Bounds on the pair-binding energy of a 2×5 ladder in the attractive Hubbard model

The 10 sites have one orbital each, and the 13 bonds are 1–2–3–4–5, 6–7–8–9–10, 1–6, 2–7, 3–8, 4–9 and 5–10. The Hamiltonian is H = −t Σ hᵢⱼ + U Σ nᵢ↑nᵢ↓, where hᵢⱼ = Σσ (c†ᵢσ cⱼσ + h.c.) hops along a bond. Here t = 1 and U = −3, so energies are in units of t.

E(N) is the lowest energy of this finite lattice model with N electrons and any spin. We bound Δ = E(6) + E(4) − 2E(5).

Bounds are rounded outwards (lower ones down, upper ones up). Differences and percentages come from the printed numbers.

The one-electron levels are ±2.732, ±2, ±1, ±0.732 and 0 (twice), so five free electrons leave an open shell, with one in the orbital at −1. Site by site, the frontier orbital is (0.41, 0, −0.41, 0, 0.41, 0.41, 0, −0.41, 0, 0.41) at −1.

energy | N = 4 | N = 5 | N = 6 | second difference
free electrons | −9.464 | −10.464 | −11.464 | 0.000
least interaction energy | −6 | −6 | −9 | −3
best determinant found (upper bounds) | −10.762 | −12.230 | −14.421 | −0.723
Lanczos vector (upper bounds) | −11.454 | −13.047 | −15.567 | −0.927

The Lanczos vectors have spins 0, 1/2 and 0. To prove Δ < 0, a lower bound on E(5) must exceed the mean of its neighbours' upper bounds, −13.5105. For each N we minimize ⟨H⟩ over moments for which ⟨A†B⟩ is a positive semidefinite matrix and ⟨A†(Σnᵢ − N)⟩ = 0, averaging over the four permutations of the sites that preserve H, and verify the dual solution in interval arithmetic. For N = 5 every multiplet has a member with total Sᶻ = ½, so that is fixed too. At odd N, operators that lead to an impossible sector are set to annihilate the state. Rung 0 draws A and B from 1, cᵢσ, nᵢ, nᵢ↑nᵢ↓, cᵢ↑cᵢ↓ and the spins Sᵢ, and each later rung adds a family, all together with adjoints, spin-rotated images and i ↔ j.

rung | added | most moments | seconds | E(4) ≥ | E(5) ≥ | E(6) ≥ | Δ ≥ | Δ ≤
0 | – | 183 | 0.2 | −15.465 | −16.465 | −20.465 | −9.836 | 5.909
1 | nᵢ↓cᵢ↑ on the 10 sites | 259 | 0.3 | −11.872 | −13.852 | −16.348 | −2.126 | 0.683
2 | c†ⱼ↓cᵢ↑cᵢ↓ on the 13 bonds | 618 | 1 | −11.798 | −13.740 | −16.275 | −1.979 | 0.459
3 | nᵢcⱼ↑ on the 13 bonds | 1209 | 3.2 | −11.558 | −13.348 | −15.872 | −1.336 | −0.325
4 | c†ᵢσ cⱼσ′ and cᵢσ cⱼσ′ on the 13 bonds | 1732 | 6.0 | −11.555 | −13.341 | −15.868 | −1.329 | −0.339
5 | c†ₖ↓cᵢ↑cᵢ↓ on the 14 pairs i, k two bonds apart | 2548 | 16 | −11.519 | −13.259 | −15.802 | −1.227 | −0.503
6 | nᵢcₖ↑ on the 14 pairs i, k two bonds apart | 3400 | 22 | −11.494 | −13.196 | −15.742 | −1.142 | −0.629

Rung 3 is the first to prove Δ < 0, so no chemical potential makes N = 5 the ground state. Moving one electron between two separate copies that hold 5 each lowers their total energy by 0.629 to 1.142. The last brackets on the three energies are 0.040, 0.149 and 0.175 wide, which makes that on Δ 0.513 wide, or 55% of the trial states' |Δ|.

Rung 5 gives these bounds when it is told less about the sector. With only the mean number fixed, it admits an equal mixture of 4 and 6 electrons, so no list of operators could prove Δ < 0.

rung 5 with | E(4) ≥ | E(5) ≥ | E(6) ≥ | Δ ≥ | Δ ≤
no condition on Sᶻ | −11.519 | −13.730 | −15.802 | −1.227 | 0.439
only ⟨Σnᵢ⟩ = N | −11.520 | −13.731 | −15.804 | −1.230 | 0.441

These are some of the last rung's uncertified moments, with the symmetry-averaged trial states' in brackets.

moment | N = 4 | N = 5 | N = 6
⟨n₁⟩ | 0.286 (0.285) | 0.456 (0.499) | 0.584 (0.618)
⟨n₂⟩ | 0.555 (0.567) | 0.532 (0.497) | 0.580 (0.532)
⟨n₃⟩ | 0.317 (0.295) | 0.524 (0.507) | 0.672 (0.700)
Σ⟨nᵢ↑nᵢ↓⟩ | 0.987 (0.965) | 1.253 (1.159) | 1.862 (1.830)

Around other electron numbers, rung 5 gives:

N | E(N) ≥ | E(N) ≤ | Δ ≥ | trial Δ | Δ ≤
2 | −6.178 | −6.169 | – | – | –
3 | −8.487 | −8.453 | −0.791 | −0.717 | −0.649
4 | −11.519 | −11.454 | 1.162 | 1.408 | 1.538
5 | −13.259 | −13.047 | −1.227 | −0.927 | −0.503
6 | −15.802 | −15.567 | 0.483 | 1.116 | 1.586
7 | −17.392 | −16.971 | −1.504 | −0.954 | −0.112
8 | −19.644 | −19.329 | 0.338 | 1.306 | 1.936
9 | −20.928 | −20.381 | – | – | –